Casimir bounds for a Heisenberg magnet on a graph of six sites and eight bonds

Site i has spin sᵢ and spin vector Sᵢ (ħ = 1). Enclose the lowest eigenvalue E₀ of
  (a) H = S₁·S₂ + S₁·S₃ + S₂·S₄ + S₃·S₅ + S₃·S₆ + S₄·S₅ + S₄·S₆ + S₅·S₆, with all spins 1/2
  (b) H = S₁·S₂ + 2S₁·S₃ + 2S₂·S₄ + S₃·S₅ + S₃·S₆ + S₄·S₅ + S₄·S₆ + 2S₅·S₆, with spin 3/2 on sites 1, 2, 5 and 6; 1 on sites 3 and 4
  (c) H = 2S₁·S₂ + 2S₁·S₃ + S₂·S₄ + S₃·S₅ + S₃·S₆ + S₄·S₅ + S₄·S₆ + 3S₅·S₆, with all spins 1

(a) Giving each term its own lowest eigenvalue, E₀ ≥ −6. Larger blocks can do better, and the addition of angular momenta solves some of them.

If the spins of two groups of sites add up to p ≥ q, the scalar product of their spin vectors is at least −q(p + 1). Allowing stars (a site with some of its neighbours), write H as the sum of the left sides in
  (1/2)S₁·(S₂ + S₃) ≥ −(1/2)·(1/2)·2 = −1/2
  (1/2)S₂·(S₁ + S₄) ≥ −1/2
  (1/2)S₃·(S₁ + S₅ + S₆) ≥ −(1/2)·(1/2)·(5/2) = −5/8
  (1/2)S₄·(S₂ + S₅ + S₆) ≥ −5/8
  (1/2)S₅·(S₃ + S₄ + S₆) ≥ −5/8
  (1/2)S₆·(S₃ + S₄ + S₅) ≥ −5/8
The shared terms add up: 1/2 + 1/2 = 1 for S₁·S₂, S₁·S₃, S₂·S₄, S₃·S₅, S₃·S₆, S₄·S₅, S₄·S₆, S₅·S₆. So E₀ ≥ −7/2 = −3.5.

Over all pairs of a group with total spin S, Σ Sᵢ·Sⱼ = [S(S+1) − Σ sᵢ(sᵢ+1)]/2. Allowing fully connected groups, write H as the sum of the left sides in
  S₂·(S₁ + S₄) ≥ −(1/2)·2 = −1
  S₃·(S₁ + S₅ + S₆) ≥ −(1/2)·(5/2) = −5/4
  S₄·S₅ + S₄·S₆ + S₅·S₆ ≥ (3/4 − 3·(3/4))/2 = −3/4
So E₀ ≥ −3. Allowing bipartite blocks (two groups with every bond between them) gains nothing.

For an upper bound, take 4a + 3b − c, where a = (1,2)(3,5)(4,6), b = (1,2)(3,6)(4,5), c = (1,5)(2,6)(3,4) are products of singlets (↑↓ − ↓↑)/√2. Between two of them, Sᵢ·Sⱼ is −3/4 or 3/4 times the overlap if their bonds link i to j in an odd or even number of steps, and otherwise 0. So
  ⟨a|H|a⟩ = (3/4)(−1 − 1 − 1) = −9/4
  ⟨a|b⟩ = 1/2, ⟨a|H|b⟩ = (3/8)(−1 − 1 − 1 − 1 − 1 + 1) = −3/2
  ⟨a|c⟩ = 1/4, ⟨a|H|c⟩ = (3/16)(−1 + 1 + 1 − 1 + 1 + 1 − 1 − 1) = 0
  ⟨b|H|b⟩ = (3/4)(−1 − 1 − 1) = −9/4
  ⟨b|c⟩ = −1/4, ⟨b|H|c⟩ = (−3/16)(−1 − 1 − 1 + 1 − 1 − 1 + 1 − 1) = 3/4
  ⟨c|H|c⟩ = (3/4)(0) = 0
and ⟨H⟩ = [16·(−9/4) + 24·(−3/2) + 9·(−9/4) − 6·(3/4)]/[16 + 24·(1/2) − 8·(1/4) + 9 − 6·(−1/4) + 1] = −2.58.

Hence −3 ≤ E₀ ≤ −2.58, a gap of 16% of the trial energy's depth below the spectrum's mean (at 0). Numerically (uncertified) E₀ ≈ −2.5811, so the lower bound has over 99% of the slack.

(b) Term by term, E₀ ≥ −125/4.

Allowing stars, write H as the sum of the left sides in
  S₁·S₃ ≥ −1·(5/2) = −5/2
  2S₅·S₆ ≥ −2·(3/2)·(5/2) = −15/2
  S₂·(S₁ + S₄) ≥ −(3/2)·(7/2) = −21/4
  S₃·(S₁ + S₅ + S₆) ≥ −1·(11/2) = −11/2
  S₄·(S₂ + S₅ + S₆) ≥ −11/2
Here 1 + 1 = 2 for S₁·S₃, S₂·S₄. So E₀ ≥ −105/4 = −26.25.

Allowing fully connected groups, write H as the sum of the left sides in
  2S₁·S₃ ≥ −2·1·(5/2) = −5
  S₂·S₄ ≥ −5/2
  S₂·(S₁ + S₄) ≥ −21/4
  S₃·S₅ + S₃·S₆ + S₅·S₆ ≥ (0 − 2 − 2·(15/4))/2 = −19/4
  S₄·S₅ + S₄·S₆ + S₅·S₆ ≥ −19/4
Here 1 + 1 = 2 for S₂·S₄, S₅·S₆. So E₀ ≥ −89/4 = −22.25. Allowing bipartite blocks gains nothing.

For an upper bound, take the state with
  S₂ + S₃ (spin 5/2) and S₁ + S₄ (spin 5/2) coupled to spin 0, with scalar product −35/4
  the singlet S₅·S₆ = −15/4
In a group of sites at its largest spin p, Sᵢ acts as sᵢ/p times the group's spin, and an inner bond gives sᵢsⱼ. A bond between separate factors of the state gives ⟨Sᵢᶻ⟩⟨Sⱼᶻ⟩. This gives ⟨H⟩ = −63/20 + 2·(−21/10) + 2·(−21/10) + 2·(−15/4) = −19.05.

Hence −22.25 ≤ E₀ ≤ −19.05, a gap of 17% of the trial energy's depth below the spectrum's mean (at 0). Numerically E₀ ≈ −19.8054, so the lower bound has 76% of the slack.

(c) Term by term, E₀ ≥ −24.

Allowing stars, write H as the sum of the left sides in
  2S₅·S₆ ≥ −2·1·2 = −4
  (3/2)S₁·(S₂ + S₃) ≥ −(3/2)·1·3 = −9/2
  (1/2)S₂·(S₁ + S₄) ≥ −(1/2)·1·3 = −3/2
  (1/2)S₃·(S₁ + S₅ + S₆) ≥ −(1/2)·1·4 = −2
  (1/2)S₄·(S₂ + S₅ + S₆) ≥ −2
  (1/2)S₅·(S₃ + S₄ + S₆) ≥ −2
  (1/2)S₆·(S₃ + S₄ + S₅) ≥ −2
Here 2 + 1/2 + 1/2 = 3 for S₅·S₆; 3/2 + 1/2 = 2 for S₁·S₂, S₁·S₃; 1/2 + 1/2 = 1 for S₂·S₄, S₃·S₅, S₃·S₆, S₄·S₅, S₄·S₆. So E₀ ≥ −18.

Allowing fully connected groups, write H as the sum of the left sides in
  S₁·S₃ ≥ −1·2 = −2
  S₅·S₆ ≥ −2
  S₁·(S₂ + S₃) ≥ −1·3 = −3
  S₂·(S₁ + S₄) ≥ −3
  S₃·S₅ + S₃·S₆ + S₅·S₆ ≥ (0 − 3·2)/2 = −3
  S₄·S₅ + S₄·S₆ + S₅·S₆ ≥ −3
Here 1 + 1 = 2 for S₁·S₃, S₁·S₂; 1 + 1 + 1 = 3 for S₅·S₆. So E₀ ≥ −16. Allowing bipartite blocks gains nothing.

For an upper bound, take the state with
  S₂ + S₃ (spin 2) and S₁ + S₄ (spin 2) coupled to spin 0, with scalar product −6
  the singlet S₅·S₆ = −2
This gives ⟨H⟩ = 2·(−3/2) + 2·(−3/2) − 3/2 + 3·(−2) = −27/2 = −13.5.

Hence −16 ≤ E₀ ≤ −13.5, a gap of 19% of the trial energy's depth below the spectrum's mean (at 0). Numerically E₀ ≈ −13.5849, so the lower bound has 97% of the slack.